What does it cost to align the spins of U²²⁺?

The uranium ion U²²⁺ has 70 electrons and a fixed nucleus, with H = Σᵢ(−½∇ᵢ² − 92/rᵢ) + W (continuum, nonrelativistic, atomic units), where W sums 1/rᵢⱼ over 2415 pairs. Bound the lowest energy E(S) at total spin S = 0, 5, 11, 16, 21, 26, 30, 34 and 35, and compare it with the ground state's, E₀.

Bounds, including those on the percentage cost of full polarization, are rounded outwards (lower ones down, upper ones up). Gaps and percentages come from the printed numbers.

The Hartree–Fock determinant [Xe] 4f¹⁴ 5d² ³F gives E₀ ≤ −25490. A multiplet of spin S or more has a component with 35 + S electrons up and 35 − S down, which fill levels separately. Without W, shell n holds n² of each at −4232/n²:

S | up, by shell | down, by shell | Σ 1/(2n²) | E(S) ≥
0 | 1 + 4 + 9 + 16 + 5 | 1 + 4 + 9 + 16 + 5 | 21/5 | −35549
5 | 1 + 4 + 9 + 16 + 10 | 1 + 4 + 9 + 16 | 21/5 | −35549
11 | 1 + 4 + 9 + 16 + 16 | 1 + 4 + 9 + 10 | 1653/400 | −34978
16 | 1 + 4 + 9 + 16 + 21 | 1 + 4 + 9 + 5 | 3261/800 | −34502
21 | 1 + 4 + 9 + 16 + 25 + 1 | 1 + 4 + 9 | 289/72 | −33974
26 | 1 + 4 + 9 + 16 + 25 + 6 | 1 + 4 + 4 | 137/36 | −32211
30 | 1 + 4 + 9 + 16 + 25 + 10 | 1 + 4 | 131/36 | −30800
34 | 1 + 4 + 9 + 16 + 25 + 14 | 1 | 115/36 | −27038
35 | 1 + 4 + 9 + 16 + 25 + 15 | 0 | 65/24 | −22924

This already excludes S = 35 for the ground state. Smearing the 70 electrons to Gaussians of width s lowers their repulsion, and their difference from a screening charge (charges q shaped like exp(−r²/a²)) has a positive Coulomb energy. Dropping that square gives Onsager's inequality W ≥ Σᵢu(rᵢ) − D, with u(r) = maxₛ[Σq erf(r/√(a² + s²))/r − 1/(√(2π)s)] and D = ΣΣqq′/√(π(a² + a′²)). That leaves independent electrons, whose lowest levels we add up. In −½∇² − 92/r + u with no condition on the spin, (q, a) = (3.4, 0.022), (13.3, 0.077), (31.6, 0.23), (21.4, 0.51) gives D ≤ 8480.89 and, per electron, the lower bounds 1s² −3741.53, 2s² −670.02, 2p⁶ −650.66, 3s² −185.15, 3p⁶ −175.33, 3d¹⁰ −156.51, 4s² −61.53, 4p⁶ −56.88, 4d¹⁰ −48.10, 4f¹⁴ −35.92, 5s² −26.85, 5p⁶ −24.88, 5d² −21.29, so E₀ ≥ −17408.22 − 8480.89 ≥ −25890.

Refitting the screening for each S, and taking a determinant of that spin, brackets each excitation energy:

S | determinant | E(S) ≤ | E(S) ≥ | E(S) − E₀
0 | [Xe] 4f¹⁴ 5d² | −25490 | −25890 | 0 to 400
5 | [Kr] 4d¹⁰ 4f¹⁴ 5s 5p³ 5d⁵ 5f | −25472 | −25869 | 0 to 418
11 | [Kr] 4d¹⁰ 4f⁸ 5s 5p³ 5d⁵ 5f⁷ | −25357 | −25741 | 0 to 533
16 | [Kr] 4d⁶ 4f⁷ 5s 5p³ 5d⁵ 5f⁷ 5g 6s 6p³ | −25180 | −25550 | 0 to 710
21 | [Ar] 3d¹⁰ 4s 4p³ 4d⁵ 4f⁷ 5s 5p³ 5d⁵ 5f⁷ 5g⁶ 6s 6p³ | −24938 | −25290 | 200 to 952
26 | [Ar] 3d⁵ 4s 4p³ 4d⁵ 4f⁷ 5s 5p³ 5d⁵ 5f⁷ 5g⁹ 6s 6p³ 6d² | −24124 | −24442 | 1048 to 1766
30 | [Ne] 3s 3p³ 3d⁵ 4s 4p³ 4d⁵ 4f⁷ 5s 5p³ 5d⁵ 5f⁷ 5g⁹ 6s 6p³ 6d⁵ 6f | −23342 | −23629 | 1861 to 2548
34 | 1s² 2s 2p³ 3s 3p³ 3d⁵ 4s 4p³ 4d⁵ 4f⁷ 5s 5p³ 5d⁵ 5f⁷ 5g⁹ 6s 6p³ 6d⁵ 6f⁵ | −20500 | −20723 | 4767 to 5390
35 | 1s 2s 2p³ 3s 3p³ 3d⁵ 4s 4p³ 4d⁵ 4f⁷ 5s 5p³ 5d⁵ 5f⁷ 5g⁹ 6s 6p³ 6d⁵ 6f⁶ | −16655 | −16842 | 8648 to 9235

Here are the certificates for four of these rows. For S = 16, (q, a) = (3.3, 0.021), (12.4, 0.075), (25.5, 0.2), (28.3, 0.59) and D ≤ 7750.14 (the unrounded sum of self-energies near 207, 818, 1297, 542 and cross terms near 593, 472, 178, 1670, 666, 1307). For S = 21, (q, a) = (2.6, 0.019), (9.8, 0.063), (23.8, 0.17), (33.3, 0.56) and D ≤ 7522.01 (the unrounded sum of self-energies near 142, 608, 1329, 790 and cross terms near 437, 408, 174, 1452, 653, 1528). For S = 30, (q, a) = (2.8, 0.02), (10.2, 0.066), (21, 0.22), (35.2, 0.61) and D ≤ 6344.04 (the unrounded sum of self-energies near 156, 629, 800, 810 and cross terms near 467, 300, 182, 1052, 660, 1286). For S = 35, (q, a) = (3, 0.032), (11.4, 0.11), (27, 0.31), (28.4, 0.74) and D ≤ 5339.08 (the unrounded sum of self-energies near 112, 471, 938, 435 and cross terms near 337, 293, 130, 1056, 488, 1078). Lower bounds on the filled levels:

subshell | S = 16 | S = 21 | S = 30 | S = 35
1s | 1↑ 1↓ −3754.80 | 1↑ 1↓ −3763.00 | 1↑ 1↓ −3809.79 | 1↑ −3913.01
2s | 1↑ 1↓ −684.81 | 1↑ 1↓ −691.21 | 1↑ 1↓ −731.97 | 1↑ −784.51
2p | 3↑ 3↓ −665.52 | 3↑ 3↓ −672.14 | 3↑ 3↓ −714.31 | 3↑ −774.63
3s | 1↑ 1↓ −199.03 | 1↑ 1↓ −203.81 | 1↑ −230.20 | 1↑ −252.03
3p | 3↑ 3↓ −189.31 | 3↑ 3↓ −194.26 | 3↑ −221.95 | 3↑ −246.06
3d | 5↑ 5↓ −170.77 | 5↑ 5↓ −176.06 | 5↑ −207.03 | 5↑ −234.35
4s | 1↑ 1↓ −71.47 | 1↑ −74.06 | 1↑ −86.17 | 1↑ −95.20
4p | 3↑ 3↓ −66.89 | 3↑ −69.55 | 3↑ −82.04 | 3↑ −91.75
4d | 5↑ 1↓ −58.33 | 5↑ −61.11 | 5↑ −74.56 | 5↑ −85.05
4f | 7↑ −46.81 | 7↑ −49.88 | 7↑ −65.03 | 7↑ −75.41
5s | 1↑ −30.93 | 1↑ −31.63 | 1↑ −36.64 | 1↑ −40.34
5p | 3↑ −28.84 | 3↑ −29.54 | 3↑ −34.58 | 3↑ −38.44
5d | 5↑ −25.04 | 5↑ −25.72 | 5↑ −30.84 | 5↑ −34.78
5f | 7↑ −20.21 | 7↑ −20.85 | 7↑ −25.97 | 7↑ −29.57
5g | 1↑ −15.34 | 6↑ −15.87 | 9↑ −20.12 | 9↑ −23.02
6s | 1↑ −16.65 | 1↑ −16.87 | 1↑ −18.78 | 1↑ −20.06
6p | 3↑ −15.68 | 3↑ −15.91 | 3↑ −17.79 | 3↑ −19.10
6d | empty | empty | 5↑ −16.01 | 5↑ −17.26
6f | empty | empty | 1↑ −13.73 | 6↑ −14.74

So E(16) ≥ −17799.04 − 7750.14 ≥ −25550, E(21) ≥ −17767.08 − 7522.01 ≥ −25290, E(30) ≥ −17284.26 − 6344.04 ≥ −23629 and E(35) ≥ −11502.77 − 5339.08 ≥ −16842. As −25290 > −25490, every ground state of U²²⁺ has S ≤ 20. S = 16 is not excluded: its determinant is 310 above the best one, but its gap is 370. Between neighbouring rows the bounds prove E(21) < E(26), E(26) < E(30), E(30) < E(34) and E(34) < E(35).

Each gap, split by evaluating the steps in the determinant, against its exchange energy X (uncertified):

S | gap | smearing loss | dropped square | the rest | X | gap/X
0 | 400 | 174 | 223 | 3 | 412 | 0.97
5 | 397 | 173 | 221 | 3 | 414 | 0.96
11 | 384 | 166 | 214 | 4 | 407 | 0.94
16 | 370 | 158 | 208 | 4 | 400 | 0.93
21 | 352 | 150 | 200 | 2 | 401 | 0.88
26 | 318 | 134 | 181 | 3 | 384 | 0.83
30 | 287 | 119 | 165 | 3 | 377 | 0.76
34 | 223 | 90 | 131 | 2 | 349 | 0.64
35 | 187 | 69 | 117 | 1 | 326 | 0.57

From S = 0 to 35 the antiparallel pairs, which no Fermi hole keeps apart, go from 1225 to 0, and the smearing loss from 42% to 21% of X. Full polarization costs between 33.9% and 35.7% of the total binding energy.